Band bottom of a square array of antidots with plane group p4

A particle in the infinite continuum has H = −∇²/(4π²) + V. The cell is spanned by perpendicular vectors of length 1. With centres in fractional coordinates, V = 1 in squares of side 0.1 (parallel to the axes) centred at (0.05, 3/4), (1/4, 0.05), (3/4, 0.95) and (0.95, 1/4); V = 2.5 in a square of side 0.2 (parallel to the axes) centred at (1/2, 1/2); and V = 0 elsewhere. Bound its least energy E₀.

Bounds are rounded outwards (lower ones down, upper ones up), and each term in a sum's upper bound is rounded up. Percentage widths come from the printed numbers.

The squares fill f = 4×0.1² ≈ 0.04000 and 0.2² ≈ 0.04000 of the cell. So ⟨V⟩ ≈ 0.14000, its variance is σ² ≈ 0.2704, and 0 ≤ E₀ ≤ 0.1400. Wave vectors are listed in the reciprocal basis, so exp(2πi G·r) is periodic for integers G = (h, j), and |G|² = h² + j². The ground state is periodic, and every wave but the constant has kinetic energy t = |G|² ≥ 1. Temple's bound is ⟨V⟩ − σ²/(1 − ⟨V⟩) ≥ −0.175, no better than min V. Capping all those t at 1 lowers H to 1 + V minus the projector on the constant. So E is a lower bound if 1 + V − E is positive, with harmonic mean at least 1. At E = 0.0494 that mean is 1/(0.04/1.9506 + 0.04/3.4506 + 0.92/0.9506) ≈ 1.00009.

The Fourier coefficients are V(G) = Σ V f F S, where F is the product of sin x/x at x = π × side × each Cartesian component of G, and S is the mean of exp(−2πi G·r) over the centres. Let w sum |V(G)|² over a set of equivalent G, so that by Parseval the w total σ². Off the constant, H ≥ t, so by the Schur complement any E below 1 with Σ w/(t − E) ≤ ⟨V⟩ − E is a lower bound. Try E = 0.0706, with F and w calculated from unrounded values:

G | count | t | F | S | w | w/(t − 0.0706) ≤
(1, 0) | 4 | 1 | 0.984, 0.935 | 0.476, −1 | 0.02240 | 0.02411
(1, 1) | 4 | 2 | 0.968, 0.875 | 0, 1 | 0.03063 | 0.01588
(2, 0) | 4 | 4 | 0.935, 0.757 | −0.095, 1 | 0.02080 | 0.00530
(2, 1) | 4 | 5 | 0.920, 0.708 | −0.182, −1 | 0.02402 | 0.00488
(1, 2) | 4 | 5 | 0.920, 0.708 | −0.769, −1 | 0.03930 | 0.00798
(2, 2) | 4 | 8 | 0.875, 0.573 | −0.809, 1 | 0.00335 | 0.00043
(3, 0) | 4 | 9 | 0.858, 0.505 | 0.294, −1 | 0.006517 | 0.00073
(3, 1) | 4 | 10 | 0.844, 0.472 | 0.559, 1 | 0.01747 | 0.00176
(1, 3) | 4 | 10 | 0.844, 0.472 | −0.559, 1 | 0.00321 | 0.00033

The remaining 0.102703, or 38% of σ², has t ≥ 13 and adds at most 0.00795. The total, 0.06935, is under ⟨V⟩ − E ≥ 0.06939, so E₀ ≥ 0.0706, which beats 0.0494.

Now keep all waves below t = Λ, and write [g] for a function's matrix in them. Schur's bound subtracts ([V²] − [V]²)/(Λ − E) from [V]. Capping the kinetic energy at Λ replaces [V] by [1/(Λ + V − E)]⁻¹ − Λ + E, since a positive g is at least [1/g]⁻¹. Either way, E is a lower bound if t plus that matrix has no eigenvalue below E.

waves | Λ | Ritz (upper) | Schur | capped | width/(⟨V⟩ − E₀) | time
1 | 1 | 0.140 | −0.105 | 0.049 | 236% | 6 ms
9 | 4 | 0.114 | 0.076 | 0.087 | 70% | 7 ms
21 | 8 | 0.1044 | 0.0949 | 0.0959 | 22% | 9 ms
69 | 25 | 0.1021 | 0.1003 | 0.1003 | 4.7% | 21 ms
193 | 64 | 0.10162 | 0.10121 | 0.10122 | 1.0% | 91 ms
593 | 193 | 0.101508 | 0.101427 | 0.101428 | 0.21% | 0.9 s

So 0.101428 ≤ E₀ ≤ 0.101508. From 69 waves on, the width falls about as Λ^−1.5. The Ritz state has kinetic energy 0.024, and 4.0% and 1.5% of its weight in the two sets of squares, which fill 4.0% and 4.0%.

Second-order perturbation theory has Σw/t ≈ 0.02240 + 0.01532 + 0.00520 + 0.00480 + 0.00786 + 0.00042 + 0.00072 + 0.00175 + 0.00032, plus at most 0.00791. Its energy, in [0.0733, 0.0813], is provably too low.

At other strengths:

V scaled by | ⟨V⟩ | capped, one wave | E₀ from 193 waves
−1 | −0.1400 | −1.5650 | [−0.2797, −0.2774]
0.25 | 0.0350 | 0.0237 | [0.03161, 0.03165]
1 | 0.1400 | 0.0494 | [0.10122, 0.10162]
4 | 0.5600 | 0.0690 | [0.2595, 0.2629]